Anticommuting sets for the XY model on an infinite comb

Each site has a spin ½ with Pauli matrices X, Y, Z, and a string is a product of these. H is the sum of h over all shifts of the site numbers by multiples of 2. Enclose the ground-state energy per cell, e₀, for
  (a) h = −X₁X₂ − X₁X₃ − Y₁Y₂ + 3Y₁Y₃
  (b) h = −X₁X₂ − X₁X₃ − Y₁Y₂ − Y₁Y₃
  (c) h = 2X₁X₂ + X₁X₃ + Y₁Y₂ + 2Y₁Y₃
  (d) h = −X₁X₂ − X₁X₃ − 2Y₁Y₂ − 3Y₁Y₃

Bounds are rounded outwards (lower ones down, upper ones up). Percentages come from the rounded numbers as printed.

(a) Giving each term its own lowest eigenvalue, e₀ ≥ −6. After averaging the state over shifts, a string and its shifts have the same mean. These terms anticommute:
  X₁X₂ with Y₁Y₃
  X₁X₃ with Y₁Y₂, Y₃Y₄, Y₃Y₅
  Y₁Y₃ with X₃X₄, X₃X₅
A sum Σ aP of mutually anticommuting strings squares to Σ a², so it is at least −√(Σ a²). Splitting the terms into such groups,
  −X₁X₂ + 3Y₁Y₃ ≥ −√(1 + 9) = −√10
  −Y₁Y₂ − X₁X₃ ≥ −√(1 + 1) = −√2
and e₀ ≥ −√2 − √10 ≥ −4.5765.

Putting a = ⟨P⟩ gives Σ⟨P⟩² ≤ 1 on any such set. These inequalities can be added with weights, even where the sets overlap. The weighted sets
  1 × {X₁X₃, Y₁Y₂}
  2 × {X₁X₂, Y₁Y₃}
  1 × {Y₁Y₃, X₃X₅}
add up to 2⟨X₁X₂⟩² + 2⟨X₁X₃⟩² + ⟨Y₁Y₂⟩² + 3⟨Y₁Y₃⟩² ≤ 4. By Cauchy–Schwarz, with each squared coupling divided by its coefficient in that sum,
  ⟨h⟩² ≤ 4·(1/2 + 1/2 + 1 + 9/3) = 20,
so e₀ ≥ −2√5 ≥ −4.4722.

For an upper bound, take these blocks side by side (unnormalized, with Z = 1 on ↑), repeated every four sites:
  6|↑↑↑⟩ − 7i|↑↑↓⟩ − 6i|↑↓↑⟩ − 5|↑↓↓⟩ + 5i|↓↑↑⟩ + 6|↓↑↓⟩ + 7|↓↓↑⟩ − 6i|↓↓↓⟩ on sites 3, 5 and 6, with ⟨X₃⟩ = ⟨X₅⟩ = 0, ⟨Y₃⟩ = ⟨Y₅Y₆⟩ = 72/73, ⟨Y₅⟩ = −71/73, ⟨X₃X₅⟩ = ⟨X₅X₆⟩ = 12/73, ⟨Y₃Y₅⟩ = −72/73
  |↑⟩ + i|↓⟩ on site 4, with ⟨X₄⟩ = 0, ⟨Y₄⟩ = 1
A term's mean is the product of its parts' means in the blocks. The terms of h and of its shift by 2 give e₀ ≤ [−12/73 − 72/73 + 3·(−71/73)·(72/73) − 12/73 − 72/73 + 3·(−72/73)]/2 ≤ −4.0690.

Hence −4.4722 ≤ e₀ ≤ −4.0690, a gap of 9.9% of the trial energy's depth below the spectrum's mean (at 0). A ring of 12 sites gives −4.150 (uncertified).

(b) Term by term, e₀ ≥ −4. Grouping the terms,
  −X₁X₂ − Y₁Y₃ ≥ −√(1 + 1) = −√2
  −Y₁Y₂ − X₁X₃ ≥ −√(1 + 1) = −√2
and e₀ ≥ −2√2 ≥ −2.8285.

For an upper bound, start from the uniform mixture with X₁X₂ = X₁X₃ = X₃X₄ = X₃X₅ = 1, repeated every four sites. With c = cos θ and s = sin θ, U = exp(iθG/2) has U†PU = cP + i·sPG if P anticommutes with G. Apply U, with all its repeats, in turn for
  G = X₁Z₃Y₄, c₁ = 15/17, s₁ = −8/17
  G = Z₁Y₂X₃, c₂ = 12/13, s₂ = −5/13
  G = Y₁Z₃X₄, c₃ = 24/25, s₃ = −7/25
Only products of the fixed strings have nonzero means in the starting state, so ⟨X₁X₂⟩ = ⟨X₃X₄⟩ = c₃ = 24/25, ⟨X₁X₃⟩ = c₁c₂ = 180/221, ⟨Y₁Y₂⟩ = −c₁s₂ = 75/221, ⟨Y₁Y₃⟩ = −s₃ = 7/25, ⟨X₃X₅⟩ = c₁c₂c₃² = 20736/27625, ⟨Y₃Y₄⟩ = −s₁c₂ = 96/221, ⟨Y₃Y₅⟩ = 0. The terms of h and of its shift by 2 give e₀ ≤ [−24/25 − 180/221 − 75/221 − 7/25 − 24/25 − 20736/27625 − 96/221]/2 ≤ −2.2694.

Hence −2.8285 ≤ e₀ ≤ −2.2694, a gap of 25% of the trial energy's depth below the spectrum's mean (at 0). A ring of 12 sites gives −2.482.

(c) Term by term, e₀ ≥ −6. Grouping the terms,
  2X₁X₂ + 2Y₁Y₃ ≥ −√(4 + 4) = −2√2
  Y₁Y₂ + X₁X₃ ≥ −√(1 + 1) = −√2
and e₀ ≥ −3√2 ≥ −4.2427.

For an upper bound, take these blocks side by side, repeated every four sites:
  −3i|↑↑⟩ − 5|↑↓⟩ + 5|↓↑⟩ − 3i|↓↓⟩ on sites 1 and 2, with ⟨X₁⟩ = 0, ⟨Y₁⟩ = 15/17, ⟨X₁X₂⟩ = −8/17, ⟨Y₁Y₂⟩ = −1
  3i|↑↑⟩ − 5|↑↓⟩ + 5|↓↑⟩ + 3i|↓↓⟩ on sites 3 and 4, with ⟨X₃⟩ = 0, ⟨Y₃⟩ = −15/17, ⟨X₃X₄⟩ = −8/17, ⟨Y₃Y₄⟩ = −1
The terms of h and of its shift by 2 give e₀ ≤ [2·(−8/17) − 1 + 2·(15/17)·(−15/17) + 2·(−8/17) − 1 + 2·(−15/17)·(15/17)]/2 = −1011/289 ≤ −3.4982.

Hence −4.2427 ≤ e₀ ≤ −3.4982, a gap of 21% of the trial energy's depth below the spectrum's mean (at 0). A ring of 12 sites gives −3.738.

(d) Term by term, e₀ ≥ −7. Grouping the terms,
  −X₁X₂ − 3Y₁Y₃ ≥ −√(1 + 9) = −√10
  −2Y₁Y₂ − X₁X₃ ≥ −√(4 + 1) = −√5
and e₀ ≥ −√5 − √10 ≥ −5.3984.

The weighted sets
  4 × {X₁X₃, Y₁Y₂}
  5 × {X₁X₂, Y₁Y₃}
  1 × {Y₁Y₃, X₃X₅}
add up to 5⟨X₁X₂⟩² + 5⟨X₁X₃⟩² + 4⟨Y₁Y₂⟩² + 6⟨Y₁Y₃⟩² ≤ 10. By Cauchy–Schwarz,
  ⟨h⟩² ≤ 10·(1/5 + 1/5 + 4/4 + 9/6) = 29,
so e₀ ≥ −√29 ≥ −5.3852.

For an upper bound, take the state, repeated every two sites:
  −5i|↑↑⟩ + 6|↑↓⟩ + 6|↓↑⟩ + 5i|↓↓⟩ on sites 1 and 2, with ⟨X₁⟩ = 0, ⟨Y₁⟩ = 60/61, ⟨X₁X₂⟩ = 11/61, ⟨Y₁Y₂⟩ = 1
This gives ⟨h⟩ = −11/61 − 2 − 3·(60/61)·(60/61) ≤ −5.0827.

Hence −5.3852 ≤ e₀ ≤ −5.0827, a gap of 6.0% of the trial energy's depth below the spectrum's mean (at 0). A ring of 12 sites gives −5.136.